A renormalized lower bound for a spin-½ chain with XIX, XX and ZZ terms

Each site n ∈ ℤ has a spin ½, with Pauli matrices Xₙ, Yₙ, Zₙ, and

H = Σₙ [XₙXₙ₊₂ + 2 XₙXₙ₊₁ − 0.5 ZₙZₙ₊₁].

Bound the ground-state energy per site, e, by consistent marginals that a matrix-product tensor compresses.

Bounds are rounded outwards (lower ones down, upper ones up). Gaps come from the printed numbers.

Turning every second spin by π about y makes the summand XₙXₙ₊₂ − 2 XₙXₙ₊₁ + 0.5 ZₙZₙ₊₁, and all below is in that frame. Take the matrix-product state with A(↑) = [[−8, 5], [−5, 1]] and A(↓) = [[8, 5], [−5, −1]]. On the entries 11, 12, 22 of a symmetric M, its transfer map M → ΣAMAᵀ is [[128, 0, 50], [0, −66, 0], [50, 0, 2]], with leading eigenvalue 65 + √6469 ≈ 145.43. Contracting with the fixed point [[0.742, 0], [0, 0.258]] (shown rounded) on both sides gives ⟨XₙXₙ₊₂⟩ = 0.2970, ⟨XₙXₙ₊₁⟩ = 0.6179 and ⟨ZₙZₙ₊₁⟩ = −0.5877, so e ≤ −1.2326. Bond dimension χ = 48 gives e ≤ −1.2833. The best product state found has −1.0341, which puts the correlation energy at about 0.2492. Gaps to −1.2833, in brackets below, are fractions of that.

Minimizing the energy over density matrices of a window whose left and right marginals agree gives e ≥ −1.369 on 3 sites (34%), −1.369 on 4 (34%), −1.321 on 5 (15%), −1.321 on 6 (15%), −1.302 on 7 (7.5%) and −1.302 on 8 (7.5%), the last in 13 s.

Beyond six sites, keep only ω = (1⊗W⊗1)ρ(1⊗W⊗1)ᵀ, of side 4χ², where W sends the inner spins to the product of their matrices: ↑↑ → [[39, −35], [35, −24]], ↑↓ → [[−89, −45], [−45, −26]], ↓↑ → [[−89, 45], [45, −26]], ↓↓ → [[39, 35], [−35, −24]], and so on. If R and L multiply in one more spin's matrix on the right and on the left, the next length's ω′ ⪰ 0 has tr_right ω′ = (1⊗R)ω(1⊗R)ᵀ and tr_left ω′ = (L⊗1)ω(L⊗1)ᵀ. The state is also averaged over the rotation by π about z and the rotation by π about x, which the six-site ρ must respect. The true state meets all these conditions whatever the tensor, so each entry below is a lower bound on e. A column ends when it stalls, closes the gap or reaches a preset length.

sites | side of ρ | the tensor above | a χ = 3 tensor with energy −1.269 | a χ = 4 tensor with energy −1.2761
8 | 256 | −1.305 (8.7%), 0.2 s | −1.303 (7.9%), 0.5 s | −1.302 (7.5%), 3 s
12 | 4096 | −1.298 (5.9%), 0.2 s | −1.2930 (3.9%), 1 s | −1.2917 (3.4%), 10 s
16 | 65536 | −1.297 (5.5%), 0.3 s | −1.2902 (2.8%), 2 s | −1.2886 (2.1%), 16 s
24 | 2²⁴ | −1.297 (5.5%), 0.6 s | −1.2885 (2.1%), 4 s | −1.2867 (1.4%), 30 s
32 | 2³² | not run | −1.2881 (1.9%), 6 s | not run

Compression leaves a gap of 0.0034 at best in this table, 5.5 times smaller than the 0.0187 of eight full sites. A random χ = 2 tensor gives −1.304 (8.3%) on 12 sites. Altogether −1.2867 ≤ e ≤ −1.2833. The lower bound comes from the table's entry for 24 sites and χ = 4, and the upper from the state with χ = 48, by separate certificates that are not printed.

uncertified mean, in the turned frame | optimum on 24 sites, χ = 4 | a trial state of large χ
XₙXₙ₊₂ | 0.0663 | 0.0657
XₙXₙ₊₁ | 0.5224 | 0.5222
ZₙZₙ₊₁ | −0.6163 | −0.6094